Shooting with a truncated series for a Coulomb-plus-quadratic potential in five dimensions

(a) A particle in five dimensions has H = −∇² + V with V = r²/20 − 10/r (ħ²/2m = 1). E₀ is its lowest energy. Enclose E₀ with a few terms of a Taylor series.
(b) E₀ is its lowest energy with angular momentum ℓ = 1. The rest is as in (a).
(c) E₀ is its lowest energy with angular momentum ℓ = 2. The rest is as in (a).

Bounds are rounded outwards (lower ones down, upper ones up). Gaps and percentages come from the rounded numbers as printed.

(a) The ground state has no node, so work among radial states. Here ∇²ψ = ψ″ + 4ψ′/r, with weight r⁴.

Solve (H − E)Pφ = 0 by a series P = Σcₙrⁿ with c₀ = 1, and cut it off, leaving (H − E)Pφ = Rφ. If P > 0 and R ≥ 0, Barta's inequality gives E₀ ≥ E. If R ≤ 0 up to a first zero of P, then Pφ cut off there is a trial state, and E₀ ≤ E.

With E = −31/5 and φ = e^(−3r), n(n + 3)cₙ = (6n − 4)cₙ₋₁ − (14/5)cₙ₋₂ + (1/20)cₙ₋₄. So c₁ = 2/4 = 1/2, c₂ = (4 − 14/5)/10 = 3/25 and c₃ = (42/25 − 7/5)/18 = 7/450. Stopping there,
  P = 7r³/450 + 3r²/25 + r/2 + 1 > 0
  R = 7r⁵/9000 + 3r⁴/500 − 167r³/9000 + 113r²/4500 = r²(r − 2)²(7r/9000 + 113/18000) + 17r⁴/6000 + 31r³/9000 ≥ 0
so E₀ ≥ −31/5 = −6.2.

With E = −61/10 and φ = e^(−5r/2), n(n + 3)cₙ = (5n − 5)cₙ₋₁ − (3/20)cₙ₋₂ + (1/20)cₙ₋₄. So c₁ = 0/4 = 0, c₂ = (−3/20)/10 = −3/200 and c₃ = (−3/20)/18 = −1/120. Stopping there,
  P(6) = 1 − 27/50 − 9/5 < 0
  −R = r⁵/2400 + 3r⁴/4000 − r³/800 + 291r²/4000 = (1/2400)r³(r + 9/10)² + r²(291/4000 − 127r/80000) ≥ 0 up to r = 6
so E₀ ≤ −61/10 = −6.1.

So −6.200 ≤ E₀ ≤ −6.100, a gap of 1.6% of the kinetic energy (6.37). Numerically (uncertified) E₀ ≈ −6.1908. On the same scale the lower bound misses it by 0.14%, and the upper by 1.4%.

(b) Writing ψ = rYf(r), with Y a spherical harmonic, makes f a radial function in 7 dimensions, with ∇²f = f″ + 6f′/r and weight r⁶.

With E = −8/3 and φ = e^(−2r), n(n + 5)cₙ = (4n − 2)cₙ₋₁ − (4/3)cₙ₋₂ + (1/20)cₙ₋₄. So c₁ = 2/6 = 1/3 and c₂ = (2 − 4/3)/14 = 1/21. Stopping there,
  P = r²/21 + r/3 + 1 > 0
  R = r⁴/420 + r³/60 − 17r²/1260 + 2r/63 = r(r − 1)²(r/420 + 3/140) + 17r²/630 + 13r/1260 ≥ 0
so E₀ ≥ −8/3 > −2.667.

With E = −5/2 and φ = e^(−3r/2), n(n + 5)cₙ = (3n − 4)cₙ₋₁ + (1/4)cₙ₋₂ + (1/20)cₙ₋₄. So c₁ = (−1)/6 = −1/6 and c₂ = (−1/3 + 1/4)/14 = −1/168. Stopping there,
  P(7) = 1 − 7/6 − 7/24 < 0
  −R = r⁴/3360 + r³/120 − 163r²/3360 + r/14 = r(r − 3)²(r/3360 + 191/25200) + (4/1575)r(r − 9/8)² ≥ 0 up to r = 7
so E₀ ≤ −5/2 = −2.5.

So −2.667 ≤ E₀ ≤ −2.500, a gap of 5.2% of the kinetic energy (3.19). Numerically (uncertified) E₀ ≈ −2.5482. On the same scale the lower bound misses it by 3.7%, and the upper by 1.5%.

(c) Writing ψ = r²Yf(r), with Y a spherical harmonic, makes f a radial function in 9 dimensions, with ∇²f = f″ + 8f′/r and weight r⁸.

With E = −6/5 and φ = e^(−2r), n(n + 7)cₙ = (4n + 2)cₙ₋₁ − (14/5)cₙ₋₂ + (1/20)cₙ₋₄. So c₁ = 6/8 = 3/4 and c₂ = (15/2 − 14/5)/18 = 47/180. Stopping there,
  P = 47r²/180 + 3r/4 + 1 > 0
  R = 47r⁴/3600 + 3r³/80 − 613r²/900 + 14r/9 = (47/3600)r²(r − 3)² + (139/1200)r(r − 2875/834)² + 43007r/240192 ≥ 0
so E₀ ≥ −6/5 = −1.2.

With E = −4/5 and φ = e^(−3r/2), n(n + 7)cₙ = (3n − 1)cₙ₋₁ − (29/20)cₙ₋₂ + (1/20)cₙ₋₄. So c₁ = 2/8 = 1/4, c₂ = (5/4 − 29/20)/18 = −1/90 and c₃ = (−4/45 − 29/80)/30 = −13/864. Stopping there,
  P(7) = 1 + 7/4 − 49/90 − 4459/864 < 0
  −R = 13r⁵/17280 + r⁴/1800 − 593r³/17280 + 2147r²/21600 = (13/17280)r³(r − 4)² + (71/10800)r²(r − 7/2)² + r²(163/8640 − 29r/86400) ≥ 0 up to r = 7
so E₀ ≤ −4/5 = −0.8.

So −1.20 ≤ E₀ ≤ −0.80, a gap of 17% of the kinetic energy (2.37). Numerically (uncertified) E₀ ≈ −1.021. On the same scale the lower bound misses it by 7.6%, and the upper by 9.3%.